Closed walks for free fermions on a graph of six sites and ten bonds

Each site has one fermion mode, and the number of particles is free. Enclose the lowest eigenvalue E₀ of
  (a) H = (−c₁†c₂ − 2c₁†c₃ − 3c₁†c₄ − c₂†c₄ − 3c₂†c₅ − c₃†c₄ − c₃†c₅ − 3c₃†c₆ − 2c₄†c₆ − c₅†c₆ + h.c.) + c₁†c₁ + c₂†c₂ − c₃†c₃ − c₄†c₄ + c₅†c₅ + c₆†c₆
  (b) H = (−2c₁†c₂ − c₁†c₃ − c₁†c₄ − c₂†c₄ − c₂†c₅ − c₃†c₄ − c₃†c₅ − c₃†c₆ − c₄†c₆ − 2c₅†c₆ + h.c.)
  (c) H = (−3c₁†c₂ − 3c₁†c₃ − c₁†c₄ − c₂†c₄ − c₂†c₅ − 2c₃†c₄ − c₃†c₅ − c₃†c₆ − 3c₄†c₆ − 3c₅†c₆ + h.c.)

Bounds, including intermediate ones, are rounded outwards (lower ones down, upper ones up). Percentages come from the rounded numbers as printed.

(a) Let T be the one-particle matrix. Filling its negative levels gives E₀ = (tr T − S)/2, with S = tr |T|. S is bounded through the traces of powers of T, which are sums over closed walks. Here tr T = 2. Applied to each site's unit vector, T, T² and T³ give
  site 1 (and 6, in another order): (1, −1, −2, −3, 0, 0), (15, 1, 3, 3, 5, 12), (−1, −32, −77, −76, −13, −8)
  site 2 (and 5): (−1, 1, 0, −1, −3, 0), (1, 12, 6, 3, −6, 5), (−32, 26, −20, −34, −53, −13)
  site 3 (and 4): (−2, 0, −1, −1, −1, −3), (3, 6, 16, 14, 3, 3), (−77, −20, −48, −51, −34, −76)
Their squared norms add up to tr T² = 2·15 + 2·12 + 2·16 = 86, tr T⁴ = 2·413 + 2·251 + 2·515 = 2358 and tr T⁶ = 2·12963 + 2·6234 + 2·18166 = 74726. By Hölder's inequality, √((tr T²)³/tr T⁴) ≤ S ≤ √(n tr T²) for n sites. That is √(86³/2358) ≤ S ≤ √(6·86), or 16.4238 ≤ S ≤ 22.7157.

By the rows' sums of absolute values, every level has a size x between 0 and 8. Sum over the levels a polynomial that is nonnegative there, and whose only odd power is x:
  (x − 3)²(8 − x)(x + 14) = −x⁴ + 139x² − 726x + 1008, so S ≤ (−2358 + 139·86 + 1008·6)/726 = 7822/363 ≤ 21.5483
  (x² − 8x + 13)²(x² + 16x + 77) = x⁶ − 89x⁴ + 3771x² − 13312x + 13013, so S ≤ (74726 − 89·2358 + 3771·86 + 13013·6)/13312 ≤ 20.0758
Finally, E₀ = (2 − S)/2.

Hence −9.0379 ≤ E₀ ≤ −7.2119, a gap of 22% of the upper bound's depth below the spectrum's mean (at 1). Numerically (uncertified) E₀ ≈ −8.7266, so the upper bound has 83% of the slack.

(b) Here tr T = 0. Applied to each site's unit vector, T, T² and T³ give
  site 1 (and 6): (0, −2, −1, −1, 0, 0), (6, 1, 1, 3, 3, 2), (−6, −18, −14, −10, −6, −10)
  site 2 (and 5): (−2, 0, 0, −1, −1, 0), (1, 6, 4, 2, 0, 3), (−18, −4, −6, −14, −16, −6)
  site 3 (and 4): (−1, 0, 0, −1, −1, −1), (1, 4, 4, 2, 2, 3), (−14, −6, −8, −12, −14, −10)
So tr T² = 2·6 + 2·6 + 2·4 = 32, tr T⁴ = 2·60 + 2·66 + 2·50 = 352 and tr T⁶ = 2·792 + 2·864 + 2·736 = 4784. By Hölder's inequality, √(32³/352) ≤ S ≤ √(6·32), or 9.6483 ≤ S ≤ 13.8565.

Now x ≤ 4:
  (2x − 3)²(4 − x)(x + 7) = −4x⁴ + 139x² − 363x + 252, so S ≤ (−4·352 + 139·32 + 252·6)/363 = 4552/363 ≤ 12.5400
  (x² − 5x + 5)²(x² + 10x + 30) = x⁶ − 35x⁴ + 575x² − 1250x + 750, so S ≤ (4784 − 35·352 + 575·32 + 750·6)/1250 = 12.2912
  x(2x − 5)²(4 − x)(36x² + 324x + 845) = −144x⁶ + 4504x⁴ − 56325x² + 84500x, so S ≥ (144·4784 − 4504·352 + 56325·32)/84500 ≥ 10.7205
Finally, E₀ = −S/2.

Hence −6.1456 ≤ E₀ ≤ −5.3602, a gap of 15% of the upper bound's depth below the spectrum's mean (at 0). Numerically E₀ ≈ −5.7093, so the lower bound has 56% of the slack.

(c) Here tr T = 0. Applied to each site's unit vector, T, T² and T³ give
  site 1 (and 6): (0, −3, −3, −1, 0, 0), (19, 1, 2, 9, 6, 6), (−18, −72, −87, −42, −21, −47)
  site 2 (and 5): (−3, 0, 0, −1, −1, 0), (1, 11, 12, 3, 0, 6), (−72, −6, −15, −54, −41, −21)
  site 3 (and 4): (−3, 0, 0, −2, −1, −1), (2, 12, 15, 6, 3, 9), (−87, −15, −30, −71, −54, −42)
So tr T² = 2·19 + 2·11 + 2·15 = 90, tr T⁴ = 2·519 + 2·311 + 2·499 = 2658 and tr T⁶ = 2·17491 + 2·10483 + 2·18415 = 92778. By Hölder's inequality, √(90³/2658) ≤ S ≤ √(6·90), or 16.5609 ≤ S ≤ 23.2380.

Now x ≤ 7:
  (x − 3)²(7 − x)(x + 13) = −x⁴ + 118x² − 600x + 819, so S ≤ (−2658 + 118·90 + 819·6)/600 = 21.46
  (x² − 8x + 12)²(x² + 16x + 76) = x⁶ − 92x⁴ + 3760x² − 12288x + 10944, so S ≤ (92778 − 92·2658 + 3760·90 + 10944·6)/12288 ≤ 20.5328
Finally, E₀ = −S/2.

Hence −10.2664 ≤ E₀ ≤ −8.2804, a gap of 24% of the upper bound's depth below the spectrum's mean (at 0). Numerically E₀ ≈ −9.6018, so the upper bound has 67% of the slack.